Uncertainty principles compared for a linear-plus-quadratic potential in two dimensions

A particle in two dimensions has H = −∇² + V with V = r²/2 + r (ħ²/2m = 1). E₀ is its lowest energy with angular momentum ℓ = 3. Find which inequalities for the kinetic energy T bound E₀, and how well.

Bounds are rounded outwards (lower ones down, upper ones up). Gaps and percentages come from the rounded numbers as printed.

Writing ψ = r³e^(3iθ)f(r) makes f a radial function in 8 dimensions, with ∇²f = f″ + 7f′/r and weight r⁷.

The radial field r^q has divergence (q + 7)r^(q − 1), so Cauchy–Schwarz gives 4T⟨r^(2q)⟩ ≥ (q + 7)²⟨r^(q − 1)⟩². The power means ⟨r^k⟩^(1/k) grow with k.

Hardy, q = −1. T ≥ 9⟨1/r²⟩, so H ≥ U = r²/2 + r + 9/r², and
  r²(U − 37/6) = r⁴/2 + r³ − 37r²/6 + 9 = (r − 9/5)²(r²/2 + 14r/5 + 337/525) + (289/175)(r − 174/85)² ≥ 0
gives E₀ ≥ 37/6 > 6.1666.

Coulomb, q = 0. With s = 1/⟨1/r⟩, T ≥ 49/(4s²), while ⟨r²⟩ ≥ s² and ⟨r⟩ ≥ s. So ⟨H⟩ ≥ F = s²/2 + s + 49/(4s²), and
  s²(F − 7) = s⁴/2 + s³ − 7s² + 49/4 = (s − 2)²(s²/2 + 3s + 3) + 1/4 ≥ 0
gives E₀ ≥ 7.

Intermediate, q = 1/2. With s = ⟨r⟩, ⟨1/√r⟩² ≥ 1/s and T ≥ 225/(16s²), while ⟨r²⟩ ≥ s² and ⟨r⟩ = s. So ⟨H⟩ ≥ F = s²/2 + s + 225/(16s²), and
  s²(F − 37/5) = s⁴/2 + s³ − 37s²/5 + 225/16 = s(s − 2)²(s/2 + 3) + (13/5)(s − 30/13)² + 45/208 ≥ 0
gives E₀ ≥ 37/5 = 7.4.

Heisenberg, q = 1. With s = √⟨r²⟩, T ≥ 16/s². But ⟨r⟩ ≤ s points the wrong way for r, so the minimum of s²/2 + s + 16/s², about 7.922, is not shown to be a bound. Numerically it lies above E₀.

Upper bound. The mean energy of any trial state is at least E₀. The state f = e^(−a²r²/2) has ⟨rⁿ⁺²⟩/⟨rⁿ⟩ = (n + 8)/(2a²) and ⟨r⟩ = 35√π/(32a), and kinetic energy 4a². So ⟨H⟩ = 4a² + 2/a² + 35√π/(32a), which has a minimum near a = 0.922, and a = 11/12 gives E₀ ≤ 121/36 + 288/121 + 105√π/88 < 7.8562.

So 7.4000 ≤ E₀ ≤ 7.8562, a gap of 5.8% of the height above the bottom of the well. Numerically (uncertified) E₀ ≈ 7.85451. On the same scale the lower bounds 6.1666, 7.0000 and 7.4000 miss it by 21%, 11% and 5.8%, and the upper by 0.022%.